How much frustration a ferromagnet on the line graph of the hyperkagome lattice survives, J = (−1, −1, J₃)

Spins 1/2 sit on the infinite line graph of the hyperkagome lattice (a site on each of its bonds, with two sites joined if those bonds meet). Its 3D cell has twelve sites (A1 to A12), and A7(0,0,−1) is A7 shifted by (0,0,−1) cells. Each cell's 36 bonds form three symmetry classes:
class 1, J₁ = −1: A1–A2, A1–A4, A2–A4, A3–A6, A3–A8, A5–A9, A5–A11, A6–A8, A7–A10, A7–A12, A9–A11, A10–A12 (making triangles)
class 2, J₂ = −1: A1–A3, A1–A7(0,0,−1), A2–A8, A2–A11, A3–A7, A4–A5, A4–A12(0,0,−1), A5–A12(0,−1,−1), A6–A9(−1,0,0), A6–A10, A8–A11(−1,0,0), A9–A10(0,−1,−1) (making chains)
class 3, J₃ > 0: A1–A8, A1–A12(0,0,−1), A2–A3, A2–A5, A3–A10, A4–A7(0,0,−1), A4–A11, A5–A10(0,−1,−1), A6–A7, A6–A11(−1,0,0), A8–A9(−1,0,0), A9–A12(0,−1,−1) (making chains)
H = Σ J Sᵢ·Sⱼ counts each bond once, with ħ = 1. Bound J₃*, the largest J₃ at which the fully polarized state is a ground state.

Bounds are rounded outwards (lower ones down, upper ones up), and a tiny safety margin can shift even round values. Gaps and percentages come from the printed bounds.

Let p₁, p₂, p₃ average the singlet projector Π = 1/4 − S·S by class. A cell's energy exceeds the polarized state's by 12p₁ + 12p₂ − 12J₃p₃. Three spins obey aΠ₁₂ + bΠ₂₃ ≥ Π₁₃/(1/a + 1/b) for a, b > 0, like conductances in series. The path A1–A3–A8 spans a class-3 bond. Sharing each ferromagnetic coupling among that path's symmetry copies gives 1 to its one class-1 bond and 1 to its one class-2 bond. So J₃* ≥ 1/(1 + 1) = 1/2.

To test magnons of long wavelength, tilt the spins by small angles proportional to u = 0, 0, 0, 0, 0, 0, 0, 0, 0, 0, 0, 0 on A1, A2, A3, A4, A5, A6, A7, A8, A9, A10, A11, A12, growing by 0, 0 and 1 per cell along the axes. A bond's Π is then proportional to (Δu)², and by class Σ(Δu)² is 0, 4 × 1² = 4 and 4 × 1² = 4. So J₃* ≤ 4/4 = 1.

Each of these optimized states lies below the polarized one for J₃ over its entry, by interval arithmetic.
state | J₃* ≤
two magnons over 3000 nearby relative positions, with Bloch phases (0°, 0°, 0°) per cell | 0.721
three magnons over 9000 nearby relative positions, with Bloch phases (180°, 180°, 180°) per cell | 0.698
four magnons over 12000 nearby relative positions, with Bloch phases (0°, 0°, 0°) per cell | 0.724
one 12-site cluster, repeated by (1,0,0) (0,1,0) (0,0,1), with p₃ = 0.38 | 0.720
one 12-site cluster joined by three 4-site gates, repeated by (1,0,0) (0,1,0) (0,0,1), with p₃ = 0.40 | 0.707

Spread the coefficients of 12p₁ + 12p₂ − 12J₃p₃ over a cluster to make an operator W, perhaps with added terms whose weights cancel over equivalent places. If W ≥ 0, then summing its symmetry copies shows that no state lies below the polarized one, so J₃* ≥ J₃. Here are six of 50 clusters tried with tuned weights, each the best trade-off of bound and simplicity in its size range, except III, picked as a weaker contrast:
I, a tetrahedron: A1, A2, A3, A8
II, a triangle with five of its nine neighbours: A1, A3, A8, A2, A6, A4, A10, A11(−1,0,0)
III, a tetrahedron with four of its ten neighbours: A1, A2, A3, A8, A7, A11, A7(0,0,−1), A11(−1,0,0)
IV, a class-1 bond with its seven neighbours and two further sites: A1, A2, A4, A5, A12(0,0,−1), A11, A7(0,0,−1), A3, A8, A7, A11(−1,0,0)
V, a tetrahedron with nine of its ten neighbours: A1, A2, A3, A8, A4, A5, A11, A12(0,0,−1), A7(0,0,−1), A6, A9(−1,0,0), A11(−1,0,0), A10
VI, a tetrahedron with its ten neighbours: A1, A2, A3, A8, A4, A6, A5, A10, A9(−1,0,0), A12(0,0,−1), A7, A11, A7(0,0,−1), A11(−1,0,0)
The table has the best J₃ at which a search by Newton's method certified each, to 0.001, with the number of free weights in brackets.
cluster | sites | equal weights | tuned weights | added pair terms | added four-site terms | gap relative to 0.698 | seconds
I | 4 | 0.499 | none free | none free | none free | 29% | <0.1
II | 8 | 0.399 | 0.527 (11) | 0.555 (18) | 0.580 (82) | 17% | 1
III | 8 | 0.277 | 0.499 (1) | none free | none free | 29% | 0.5
IV | 11 | 0.517 | 0.611 (8) | 0.615 (18) | not run | 12% | 3
V | 13 | 0.570 | 0.619 (24) | 0.621 (62) | not run | 11% | 78
VI | 14 | 0.610 | 0.623 (6) | 0.624 (12) | not run | 11% | 10

At J₃ = 0.62, number the sites of VI from 1 to 14 and share out these weights evenly:
Π, class 1, total 12: 4.1 over 1–2, 3–4; 5 over 1–5, 2–5, 3–6, 4–6; 2.9 over 7–12, 8–11, 9–14, 10–13
Π, class 2, total 12: 4.1 over 1–3, 2–4; 4.1 over 1–13, 2–12, 3–11, 4–14; 3.8 over 5–7, 5–10, 6–8, 6–9
Π, class 3, total −7.44: −2.54 over 1–4, 2–3; −2.5 over 1–10, 2–7, 3–8, 4–9; −2.4 over 5–12, 5–13, 6–11, 6–14
Interval Cholesky factorization proves W ≥ 0.024 outside the polarized multiplet, where it vanishes, so J₃* ≥ 0.62. The table's 0.623 comes from a separate certificate at that J₃, with the weights tuned to seven decimals.

The best lower bound is the table's entry for VI with added pair terms, whose certificate isn't printed. So 0.624 ≤ J₃* ≤ 0.698. Cluster VI closes 63% of the distance from 0.5 to 0.698. The softest single magnon found would put the threshold at 1.000, which the state of three magnons proves too high by at least 0.302.